Bazley's projection for a perturbed oscillator on the line

(a) A particle on the line has H = −d²/dx² + V with V = V₀ + P, V₀ = x²/4 and P = 4/(x⁴ + 1) (ħ²/2m = 1). E₀ is its lowest energy. Bound E₀ from below using only matrix elements of 1/P.
(b) E₀ is its lowest energy among odd states. The rest is as in (a).

Bounds are rounded outwards (lower ones down, upper ones up). Gaps and percentages come from the rounded numbers as printed.

(a) The ground state has no node, so work among even states. By symmetry all formulas are written for x > 0.

With V₀ alone the levels are eₙ = (1/2)(4n + 1), so E₀ ≥ 1/2. As P > 0, Cauchy–Schwarz gives P ≥ Σ|φᵢ⟩(M⁻¹)ᵢⱼ⟨φⱼ| over the first few eigenfunctions, with Mᵢⱼ = (φᵢ, φⱼ/P). This leaves all other levels unmoved. Here 1/P = x⁴/4 + 1/4. In units of ‖φ₀‖², integrals are averages over e^(−x²/2), with ⟨xⁿ⁺²⟩/⟨xⁿ⟩ = n + 1.

Start with φ₀ = e^(−x²/4):
  M₀₀ = ⟨1/4 + x⁴/4⟩ = 1/4 + 3/4 = 1
The lowest level moves to 1/2 + 1 = 3/2, which is under e₁ = 5/2 and so bounds E₀.

Add φ₁ = (1 − x²)e^(−x²/4), of energy 5/2 and squared norm 2:
  M₀₁ = ⟨1/4 − x²/4 + x⁴/4 − x⁶/4⟩ = 1/4 − 1/4 + 3/4 − 15/4 = −3
  M₁₁ = ⟨1/4 − x²/2 + x⁴/2 − x⁶/2 + x⁸/4⟩ = 1/4 − 1/2 + 3/2 − 15/2 + 105/4 = 20
On this span the operator is diag(e) + M⁻¹diag(‖φ‖²) = [[51/22, 6/11], [3/11, 59/22]]. Its characteristic equation 44E² − 220E + 267 = 0 has no root below 2.073, which is under e₂ = 9/2 and so bounds E₀.

Add φ₂ = (1 − 2x² + x⁴/3)e^(−x²/4), of energy 9/2 and squared norm 8/3:
  M₀₂ = ⟨1/4 − x²/2 + x⁴/3 − x⁶/2 + x⁸/12⟩ = 1/4 − 1/2 + 1 − 15/2 + 35/4 = 2
  M₁₂ = ⟨1/4 − 3x²/4 + 5x⁴/6 − 5x⁶/6 + 7x⁸/12 − x¹⁰/12⟩ = 1/4 − 3/4 + 5/2 − 25/2 + 245/4 − 315/4 = −28
  M₂₂ = ⟨1/4 − x² + 17x⁴/12 − 4x⁶/3 + 43x⁸/36 − x¹⁰/3 + x¹²/36⟩ = 1/4 − 1 + 17/4 − 20 + 1505/12 − 315 + 1155/4 = 248/3
On this span the operator is diag(e) + M⁻¹diag(‖φ‖²) = [[795/286, 144/143, 4/13], [72/143, 833/286, 2/13], [3/26, 3/26, 119/26]]. Its characteristic equation 1144E³ − 11748E² + 38426E − 39603 = 0 has no root below 2.129, which is under e₃ = 13/2 and so bounds E₀.

Upper bound. Take ψ = (1 + x⁴)φ with φ = e^(−x²/2), where the prefactor cancels the denominator of P. Averaging over the normalized φ², ⟨xⁿ⁺²⟩/⟨xⁿ⟩ = (n + 1)/2, so ⟨x²⟩ = 1/2, ⟨x⁴⟩ = 3/4, ⟨x⁶⟩ = 15/8, ⟨x⁸⟩ = 105/16 and ⟨x¹⁰⟩ = 945/32. Then
  norm = ⟨x⁸ + 2x⁴ + 1⟩ = 105/16 + 3/2 + 1 = 145/16
  kinetic = ⟨x¹⁰ − 8x⁸ + 18x⁶ − 8x⁴ + x²⟩ = 945/32 − 105/2 + 135/4 − 6 + 1/2 = 169/32
  potential = ⟨x¹⁰/4 + x⁶/2 + 4x⁴ + x²/4 + 4⟩ = 945/128 + 15/16 + 3 + 1/8 + 4 = 1977/128
and E₀ ≤ (169/32 + 1977/128)/(145/16) = 2653/1160 < 2.288.

So 2.129 ≤ E₀ ≤ 2.288, a gap of 9.6% of the shift that P causes (1.65). Numerically (uncertified) E₀ ≈ 2.1518. On the same scale the lower bounds 0.500, 1.500, 2.073 and 2.129 miss it by 100%, 40%, 4.8% and 1.4%, and the upper by 8.3%.

(b) Writing ψ = xf(|x|) makes f a radial function in 3 dimensions, with ∇²f = f″ + 2f′/x and weight x². Below, x stands for |x|.

With V₀ alone the levels are eₙ = (1/2)(4n + 3), so E₀ ≥ 3/2. Here 1/P = x⁴/4 + 1/4. In units of ‖φ₀‖², integrals are averages over e^(−x²/2), with ⟨xⁿ⁺²⟩/⟨xⁿ⟩ = n + 3.

Start with φ₀ = e^(−x²/4):
  M₀₀ = ⟨1/4 + x⁴/4⟩ = 1/4 + 15/4 = 4
The lowest level moves to 3/2 + 1/4 = 7/4, which is under e₁ = 7/2 and so bounds E₀.

Add φ₁ = (1 − x²/3)e^(−x²/4), of energy 7/2 and squared norm 2/3:
  M₀₁ = ⟨1/4 − x²/12 + x⁴/4 − x⁶/12⟩ = 1/4 − 1/4 + 15/4 − 35/4 = −5
  M₁₁ = ⟨1/4 − x²/6 + 5x⁴/18 − x⁶/6 + x⁸/36⟩ = 1/4 − 1/2 + 25/6 − 35/2 + 105/4 = 38/3
On this span the operator is diag(e) + M⁻¹diag(‖φ‖²) = [[307/154, 10/77], [15/77, 555/154]]. Its characteristic equation 308E² − 1724E + 2205 = 0 has no root below 1.97, which is under e₂ = 11/2 and so bounds E₀.

Add φ₂ = (1 − 2x²/3 + x⁴/15)e^(−x²/4), of energy 11/2 and squared norm 8/15:
  M₀₂ = ⟨1/4 − x²/6 + 4x⁴/15 − x⁶/6 + x⁸/60⟩ = 1/4 − 1/2 + 4 − 35/2 + 63/4 = 2
  M₁₂ = ⟨1/4 − x²/4 + 29x⁴/90 − 23x⁶/90 + 13x⁸/180 − x¹⁰/180⟩ = 1/4 − 3/4 + 29/6 − 161/6 + 273/4 − 231/4 = −12
  M₂₂ = ⟨1/4 − x²/3 + 71x⁴/180 − 16x⁶/45 + 131x⁸/900 − x¹⁰/45 + x¹²/900⟩ = 1/4 − 1 + 71/12 − 112/3 + 2751/20 − 231 + 3003/20 = 368/15
On this span the operator is diag(e) + M⁻¹diag(‖φ‖²) = [[5977/2734, 370/1367, 104/1367], [555/1367, 10275/2734, 114/1367], [195/1367, 285/2734, 15191/2734]]. Its characteristic equation 10936E³ − 125772E² + 449642E − 491985 = 0 has no root below 2.11, which is under e₃ = 15/2 and so bounds E₀.

Upper bound. Take f = (1 + x⁴)φ with φ = e^(−x²/2), where the prefactor cancels the denominator of P. Averaging over the normalized φ², ⟨xⁿ⁺²⟩/⟨xⁿ⟩ = (n + 3)/2, so ⟨x²⟩ = 3/2, ⟨x⁴⟩ = 15/4, ⟨x⁶⟩ = 105/8, ⟨x⁸⟩ = 945/16 and ⟨x¹⁰⟩ = 10395/32. Then
  norm = ⟨x⁸ + 2x⁴ + 1⟩ = 945/16 + 15/2 + 1 = 1081/16
  kinetic = ⟨x¹⁰ − 8x⁸ + 18x⁶ − 8x⁴ + x²⟩ = 10395/32 − 945/2 + 945/4 − 30 + 3/2 = 1923/32
  potential = ⟨x¹⁰/4 + x⁶/2 + 4x⁴ + x²/4 + 4⟩ = 10395/128 + 105/16 + 15 + 3/8 + 4 = 13715/128
and E₀ ≤ (1923/32 + 13715/128)/(1081/16) = 21407/8648 < 2.476.

So 2.110 ≤ E₀ ≤ 2.476, a gap of 49% of the shift that P causes (0.741). Numerically (uncertified) E₀ ≈ 2.2412. On the same scale the lower bounds 1.500, 1.750, 1.970 and 2.110 miss it by 100%, 66%, 37% and 18%, and the upper by 32%.